Building a superpotential for a sum of two powers in two dimensions, one function at a time

In the continuum in two dimensions, H = −∇² + V(r) (ħ = 1, mass ½), with V(r) = r^(3/2) + √r. Bound the lowest level E with m = 0 and with |m| = 1 by factorizing H. Errors are relative to the kinetic energy.

Bounds are rounded outwards (lower ones down, upper ones up). Errors come from the printed numbers, unless stated otherwise.

For m = 0 and any φ(r), let A = d/dr − 1/(2r) + φ. On reduced radial functions H = A†A + L, where L = V + φ′ + φ/r − φ², so E ≥ inf L (Barta), as A†A ≥ 0. If the solution of Au = 0 has a finite norm and energy, it gives the upper bound ⟨L⟩. Maximizing inf L is a convex problem. Of 34 candidate terms, each step adds the one that does best and can be rounded and proved in interval arithmetic, with near ties going to the shorter formula. A few of the others, picked by rank, are compared with it, using unrounded and uncertified optima. The tables give each step's bounds, L at a few radii, and the time to round and prove the lower bound. Errors are measured from the middle of the node count's interval.

1. Alone, r^(3/4) leaves an error of 7.8%. Using r e^(−0.5r) instead would make it 3.8 times as large, and using r/√(1 + r²) instead would make it 3.8 times as large. With φ = r^(3/4), L = 1.75/r^(1/4) + √r ≥ 2.744, tightest at r ≈ 0.84. Here u = √r exp(−4r^(7/4)/7).
2. Adding r/√(4 + r²) removes 52% of the error. That gain would be 95% as large with r/(0.04 + r²), under 1% with 1/(2 + r) and under 1% with 1/√r. With φ = 0.4r^(3/4) + 1.28r/√(4 + r²), L = 0.7/r^(1/4) + √r + 0.84r^(3/2) + 2.56/√(4 + r²) − 1.024r^(7/4)/√(4 + r²) − 1.6384r²/(4 + r²) − 1.28r²/(4 + r²)^(3/2) ≥ 2.782, tightest at r ≈ 0.26 and 1.1. Here u = √r exp(−8r^(7/4)/35 − 1.28√(4 + r²)).
3. Adding r/√(0.04 + r²) removes 81% of the error. That gain would be 81% as large with r e^(−0.25r²), under 1% with √(2 + r) and under 1% with 1/√r. With φ = 0.999r^(3/4) + 0.163r/√(4 + r²) − 0.0802r/√(0.04 + r²), φ′ = 0.74925/r^(1/4) + 0.652/(4 + r²)^(3/2) − 0.401/(1 + 25r²)^(3/2) and L ≥ 2.811, tightest at r ≈ 1.3.

A validated node count gives 2.8176052 < E < 2.8176053, with a kinetic energy near 0.946.
step | lower | error | upper | error | L(0.07) | L(0.4) | L(0.84) | L(1.4) | L(2) | time
1 | 2.744 | 7.8% | 2.81859 | 0.10% | 3.667 | 2.833 | 2.744 | 2.792 | 2.886 | 6 ms
2 | 2.782 | 3.8% | 2.8205 | 0.31% | 2.913 | 2.792 | 2.792 | 2.800 | 3.021 | 30 ms
3 | 2.811 | 0.70% | 2.817644 | 0.0041% | 3.1158 | 2.8112 | 2.8112 | 2.8111 | 2.8157 | 0.1 s

Refitting without one term multiplies the final unrounded error by 11 (r^(3/4)), 11 (r/√(4 + r²)) and 5.3 (r/√(0.04 + r²)). At step 2 the dual optimum (uncertified), the lowest-energy distribution that these terms can't rule out, puts probabilities 0.175 and 0.825 at r ≈ 0.303 and 1.07. Its ⟨r⟩ ≈ 0.936 and ⟨V⟩ ≈ 1.89 compare with the true 0.906 and 1.87.

For |m| = 1, L = V + φ′ + 3φ/r − φ².

1. Alone, r^(3/4) leaves an error of 4.2%. Using r e^(−0.2r) instead would make it 1.6 times as large, and using r/√(4 + r²) instead would make it 3.2 times as large. With φ = 0.96r^(3/4), L = 3.6/r^(1/4) + √r + 0.0784r^(3/2) ≥ 4.621, tightest at r ≈ 1.5. Here u = r^(3/2) exp(−96r^(7/4)/175).
2. Adding r/√(25 + r²) removes 91% of the error. That gain would be 90% as large with r e^(−2r). With φ = 0.52r^(3/4) + 2.032r/√(25 + r²), L = 1.95/r^(1/4) + √r + 0.7296r^(3/2) + 8.128/√(25 + r²) − 2.11328r^(7/4)/√(25 + r²) − 4.129024r²/(25 + r²) − 2.032r²/(25 + r²)^(3/2) ≥ 4.685, tightest at r ≈ 0.98 and 2.1. Here u = r^(3/2) exp(−52r^(7/4)/175 − 2.032√(25 + r²)).
3. Adding r e^(−4r²) removes 49% of the error. That gain would be 90% as large with r/(0.25 + r²). With φ = 0.5r^(3/4) + 2.1196r/√(25 + r²) − 0.048r e^(−4r²), φ′ = 0.375/r^(1/4) + 52.99/(25 + r²)^(3/2) + 0.048(8r² − 1)e^(−4r²) and L ≥ 4.6882, tightest at r ≈ 1.1 and 2.1.

A validated node count gives 4.6914893 < E < 4.6914894, with a kinetic energy near 1.67.
step | lower | error | upper | error | L(0.3) | L(0.88) | L(1.4) | L(2) | L(3) | time
1 | 4.621 | 4.2% | 4.6929 | 0.084% | 5.425 | 4.720 | 4.623 | 4.663 | 4.875 | 8 ms
2 | 4.685 | 0.39% | 4.691530 | 0.0024% | 4.858 | 4.6858 | 4.6879 | 4.6854 | 4.7351 | 30 ms
3 | 4.6882 | 0.20% | 4.691512 | 0.0014% | 4.7247 | 4.6897 | 4.6906 | 4.6887 | 4.7366 | 60 ms

At step 3 the dual optimum (uncertified), the lowest-energy distribution that these terms can't rule out, puts probabilities 0.05, 0.57 and 0.38 at r ≈ 0.475, 1.09 and 2.12. Its ⟨r⟩ ≈ 1.45 and ⟨V⟩ ≈ 3.02 compare with the true 1.45 and 3.02.

These factorizations alone put the excitation energy between 1.8705 and 1.8806.